Confining the equilibrium size of ¹A₁ in two electrons on three charges 2/3 (isosceles triangle with apex angle 90°)

Two electrons move in the continuum around fixed point charges: X(1) and X(3) are each a distance R from X(2), at an angle of 90°. In atomic units Ĥ = h₁ + h₂ + 1/r₁₂ + C/R, with h = −∇²/2 − (2/3)/r_X(1) − (2/3)/r_X(2) − (2/3)/r_X(3). Here C/R is the centres' exact repulsion, so C is 2·(4/9)/1 + (4/9)/1.414 ≈ 1.203. The point group is C2v, with X(1) at (0, 0.71, −0.24)R, X(2) at (0, 0, 0.47)R and X(3) at (0, −0.71, −0.24)R. E(R) is the lowest level in ¹A₁ (totally symmetric). Where is its minimum, with the shape held fixed?

Bounds are rounded outwards (lower ones down, upper ones up), C is rounded down in the bound for small R, and each chord's constant term comes from its rounded slope. Gaps and percentages come from the printed numbers, and the gaps are rounded up.

At each size, h is replaced by certified lower bounds on its levels, and 1/r₁₂ by the smaller (Q r₁₂ Q)⁻¹ on a set Q of orbital pairs. That is Bazley's lower bound on E, and it also gives a ρ below the next level. A normalized ψ of K correlated Gaussians gives the upper bound λ, with residual r = (Ĥ − λ)ψ. For a shift c that makes Ĥ + c positive, (Ĥ − E)(Ĥ − ρ)/(Ĥ + c) ≥ 0. This weighted form of Temple's inequality puts E within the gap μ(ρ + c)/(ρ − λ) of λ, for a certified μ ≥ ⟨r|(Ĥ + c)⁻¹|r⟩, rounded up far enough to cover the rounding of λ. An uncertified scan with a small basis locates the well and guides the choice of sizes. At R = 1.57, where ρ = −0.430 and c = 2.304:

K | λ | weighted gap
8 | −0.7557 | 0.00745·1.874/0.3257 ≤ 0.0429
16 | −0.75845 | 0.00148·1.874/0.32845 ≤ 0.00845
32 | −0.75893 | 0.000248·1.874/0.32893 ≤ 0.00142
64 | −0.759022 | 2.76×10⁻⁵·1.874/0.329022 ≤ 0.000158
128 | −0.7590314 | 2.86×10⁻⁶·1.874/0.3290314 ≤ 0.0000163
256 | −0.75903233 | 4.03×10⁻⁷·1.874/0.32903233 ≤ 0.00000230

The well's lowest upper bound is U = −0.75903233, at R = 1.57. Other sizes, each with its own c, can do with fewer Gaussians where they lie well above that:

R | Bazley | ρ | K | λ | weighted gap | best lower bound L | seconds
0.8 | −0.5621 | −0.066 | 8 | −0.5365 | 0.00830·3.131/0.4705 ≤ 0.0553 | −0.5621 | 6.1
1.3 | −0.7651 | −0.374 | 32 | −0.74590 | 0.000226·2.361/0.37190 ≤ 0.00144 | −0.74734 | 7.6
1.495 | −0.7744 | −0.419 | 128 | −0.7582273 | 2.66×10⁻⁶·1.927/0.3392273 ≤ 0.0000152 | −0.7582425 | 22
1.55 | −0.7757 | −0.427 | 256 | −0.75897895 | 3.93×10⁻⁷·1.887/0.33197895 ≤ 0.00000224 | −0.75898119 | 47
1.564 | −0.7752 | −0.429 | 256 | −0.75902775 | 4.16×10⁻⁷·1.872/0.33002775 ≤ 0.00000236 | −0.75903011 | 55
1.57 | −0.7753 | −0.430 | 256 | −0.75903233 | 4.03×10⁻⁷·1.874/0.32903233 ≤ 0.00000230 | −0.75903463 | 66
1.5755 | −0.7753 | −0.431 | 256 | −0.75902812 | 4.02×10⁻⁷·1.876/0.32802812 ≤ 0.00000230 | −0.75903042 | 69
1.588 | −0.7750 | −0.433 | 256 | −0.75898942 | 4.00×10⁻⁷·1.86/0.32598942 ≤ 0.00000229 | −0.75899171 | 69
1.64 | −0.7738 | −0.438 | 128 | −0.7584229 | 2.84×10⁻⁶·1.819/0.3204229 ≤ 0.0000162 | −0.7584391 | 23
1.85 | −0.7642 | −0.456 | 64 | −0.751055 | 2.95×10⁻⁵·1.684/0.295055 ≤ 0.000169 | −0.751224 | 12
2.8 | −0.6908 | −0.488 | 16 | −0.6827 | 0.00190·1.313/0.1947 ≤ 0.0129 | −0.6908 | 7.1
6 | −0.5324 | −0.474 | 8 | −0.5270 | 0.00819·1.096/0.0530 ≤ 0.1694 | −0.5324 | 6.6
13 | −0.4738 | −0.467 | 8 | −0.4727 | 0.000330·1.171/0.0057 ≤ 0.0678 | −0.4738 | 6.9

Scaling lengths by R turns R²Ĥ into a kinetic energy plus R times a fixed potential, so R²E is concave and lies above its chords. Between sizes a and b, R²(E − U) is therefore at least its own chord less |U|(R − a)(b − R). Give each size with L > U the reach w = R√((L − U)/|U|), rounded down. By Cauchy–Schwarz, E stays above U between two sizes whose reaches add up to more than the step between them:

R | L − U | w | w + next w, against the step
0.8 | 0.19693233 | 0.407 | 0.568 > 0.5
1.3 | 0.01169233 | 0.161 | 0.2092 > 0.195
1.495 | 0.00078983 | 0.0482 | 0.0609 > 0.055
1.55 | 0.00005114 | 0.0127 | 0.01537 > 0.014
1.564 | 0.00000222 | 0.00267 | —
1.57 | −0.00000230 | no reach | —
1.5755 | 0.00000191 | 0.00249 | 0.01409 > 0.0125
1.588 | 0.00004062 | 0.0116 | 0.0574 > 0.052
1.64 | 0.00059323 | 0.0458 | 0.2328 > 0.21
1.85 | 0.00780833 | 0.187 | 1.026 > 0.95
2.8 | 0.06823233 | 0.839 | 4.109 > 3.2
6 | 0.22663233 | 3.27 | 11.23 > 7
13 | 0.28523233 | 7.96 | —

For small R, uniting the centres and dropping the electrons' repulsion (1s², charge 2) gives E ≥ −4 + 1.2031/R, which is at least 0.01 up to R = 0.3. Its reach there is 0.301, and 0.708 > 0.5 joins it to R = 0.8. For large R, the lowest level of h is above −0.3258 at R = 13 and never falls on stretching (Lieb and Simon), so from there on E ≥ −0.6516 > U. Over all R, then, E is lowest between R = 1.564 and 1.5755 (±0.37%). The chords there, rounded down to R²E ≥ 1.86668743 − 2.38065726R and 1.87451570 − 2.38564342R, keep E above −0.7590357 and −0.7590354, so that minimum is in [−0.7590357, −0.75903233]. The minimum is between 0.31458788 and 0.3145913 below separated centres with one 1s electron on a charge 2/3 and one 1s electron on another charge 2/3 (−2/9 − 2/9 = −4/9), a depth known to ±0.00054%. Other ways of breaking up, or of changing shape, may lie lower. Bazley's bounds alone first exceed U at R = 0.8 and 2.8, going outwards.